Weighted Anderson clusters for a spin-(½, ½, 3/2, ½, ½) Heisenberg strip with five sites, two triangles and one pendant spin per cell

Each cell n ∈ ℤ has spins aₙ, bₙ, cₙ, dₙ and fₙ of lengths ½, ½, 3/2, ½ and ½ (ħ = 1), and

H = Σₙ [0.5 (aₙ·bₙ + bₙ·dₙ + bₙ·cₙ) + aₙ·cₙ + cₙ·dₙ + cₙ·fₙ + dₙ·aₙ₊₁].

Bound the ground-state energy per cell, e, by sharing each coupling among its copies in a finite cluster, equally and then optimally.

Gaps come from the printed, rounded bounds.

If the translates of K add up to H, then e is at least K's lowest level. All bounds are verified and rounded outwards. On the consecutive sites a₁, b₁, c₁, d₁, f₁, a₂ (written a₁…a₂), equal shares give

K = (1/2) (a₁·b₁ + b₁·d₁ + b₁·c₁) + a₁·c₁ + c₁·d₁ + c₁·f₁ + d₁·a₂.

For total spin 0, with a₁ + b₁, a₁ + b₁ + c₁ and a₁ + b₁ + c₁ + d₁ of lengths (1, ½, 0), (1, ½, 1), (0, 3/2, 1) or (1, 3/2, 1), the matrix is [[−23/8, −2√3/3, 0, √15/6], [−2√3/3, −65/24, −√3/12, √5/12], [0, −√3/12, −21/8, −√15/6], [√15/6, √5/12, −√15/6, −55/24]]. The sectors of K begin at −4.157 for total spin 0 (4 multiplets), −3.903 for 1 (10), −2.569 for 2 (10), −0.233 for 3 (5) and 3.125 for 4 (1). So e ≥ −4.157.

On a₁…b₂, equal shares give

K = (1/4) (a₁·b₁ + a₂·b₂) + (1/2) (b₁·d₁ + b₁·c₁) + a₁·c₁ + c₁·d₁ + c₁·f₁ + d₁·a₂.

The sectors of K begin at −4.2543 for total spin ½ (14 multiplets), −3.869 for 3/2 (20), −2.544 for 5/2 (15), −0.223 for 7/2 (6) and 3.125 for 9/2 (1). So e ≥ −4.255.

The lowest multiplet has ⟨a₁·b₁⟩ = 0.23 and ⟨a₂·b₂⟩ = −0.32. To first order, moving part of a positive coupling to a copy with a higher mean raises the level. Optimizing and rounding gives

K = a₁·b₁ − 0.5 a₂·b₂ + 0.5 b₁·d₁ + a₁·c₁ + c₁·d₁ + 0.5 b₁·c₁ + c₁·f₁ + d₁·a₂.

The sectors of K begin at −4.1091 for total spin ½, −4.068 for 3/2, −2.660 for 5/2, −0.268 for 7/2 and 3.125 for 9/2. So e ≥ −4.110.

Matrix-product states of bond dimension χ give e ≤ −3.562 (χ = 2), −3.881 (χ = 4), −3.907 (χ = 8), −3.911 (χ = 16) and −3.912 (χ = 32 to 48). For 11 of the 25 clusters tried, picked by their results, the table has the lower bound with equal shares, that level's total spin, and the bound with optimized shares. A gap is the distance to −3.912 as a fraction of |e| ≈ 3.912.

cluster | spins | states | equal shares | total spin | gap | optimized | gap | time
a₁…a₂ | 6 | 128 | −4.157 | 0 | 6.3% | −4.157 | 6.3% | 0.03 s
a₁…b₂ | 7 | 256 | −4.255 | ½ | 8.8% | −4.110 | 5.1% | 0.05 s
d₁…a₃ | 8 | 512 | −4.006 | degenerate | 2.4% | −4.006 | 2.4% | 0.02 s
f₁…b₃ | 8 | 512 | −4.255 | degenerate | 8.8% | −4.110 | 5.1% | 0.05 s
a₁…c₂ | 8 | 1024 | −4.128 | 0 | 5.5% | −3.960 | 1.2% | 0.09 s
b₁…d₂ | 8 | 1024 | −4.239 | 0 | 8.4% | −4.210 | 7.6% | 0.08 s
c₁…f₂ | 8 | 1024 | −3.996 | 1 | 2.1% | −3.967 | 1.4% | 0.08 s
b₁…f₂ | 9 | 2048 | −4.121 | ½ | 5.3% | −3.960 | 1.2% | 0.1 s
b₁…a₃ | 10 | 4096 | −4.166 | 0 | 6.5% | −3.957 | 1.2% | 0.3 s
a₁…a₃ | 11 | 8192 | −4.023 | ½ | 2.8% | −3.942 | 0.77% | 0.4 s
a₁…b₃ | 12 | 16384 | −4.114 | 0 | 5.2% | −3.942 | 0.77% | 1 s

So −3.942 ≤ e ≤ −3.912. The lower bound comes from the row a₁…a₃, by a separate certificate that is not printed. The cluster b₁…d₂, which cuts a₁·b₁, a₁·c₁ on the left and c₂·f₂, d₂·a₃ on the right, leaves an optimized gap of 0.298, which is 6.2 times the 0.048 of a₁…c₂, which cuts d₀·a₁ on the left and b₂·d₂, c₂·d₂, c₂·f₂ on the right. On b₁…f₂ optimizing gains 0.161. With the rest kept equal, reweighting bₙ·dₙ and bₙ·cₙ alone recovers 80% of the unrounded gain; cₙ·dₙ and cₙ·fₙ alone, 13% (separate gains need not add up).

On a₁…b₃, the rounded shares below, listed from left to right, prove e ≥ −3.947. This cluster's −3.942 in the table above uses the shares before rounding. At the optimum, some state of the lowest level gives all copies of a term one mean. The means are uncertified.

term | copies' means at equal shares | new shares | common mean at the optimum | trial state
aₙ·bₙ | 0.21, 0.23, −0.51 | 0.27, 0.27, −0.04 | 0.217 | 0.206
bₙ·dₙ | 0.21, 0.22 | −0.12, 0.62 | 0.212 | 0.206
aₙ·cₙ | −1.21, −1.11 | 0.14, 0.86 | −1.127 | −1.131
cₙ·dₙ | −1.11, −1.02 | 0.52, 0.48 | −1.113 | −1.131
bₙ·cₙ | −0.83, −1.00 | 0.12, 0.38 | −0.894 | −0.838
cₙ·fₙ | −1.20, −1.20 | 0.28, 0.72 | −1.202 | −1.203
dₙ·aₙ₊₁ | −0.26, −0.39 | 0.86, 0.14 | −0.267 | −0.233

With coupling J on aₙ·cₙ, cₙ·dₙ, cₙ·fₙ and dₙ·aₙ₊₁, the cluster a₁…b₂ has these rounded best shares. The upper bounds use χ ≤ 16.

J | equal-share bound | shares of aₙ·bₙ | e ≥ | e ≤
0.25 | −1.493 | 0.5, 0 | −1.367 | −1.295
0.5 | −2.371 | 0.9, −0.4 | −2.219 | −2.117
1.5 | −6.186 | 1, −0.5 | −6.058 | −5.784
2 | −8.131 | 0.75, −0.25 | −8.013 | −7.679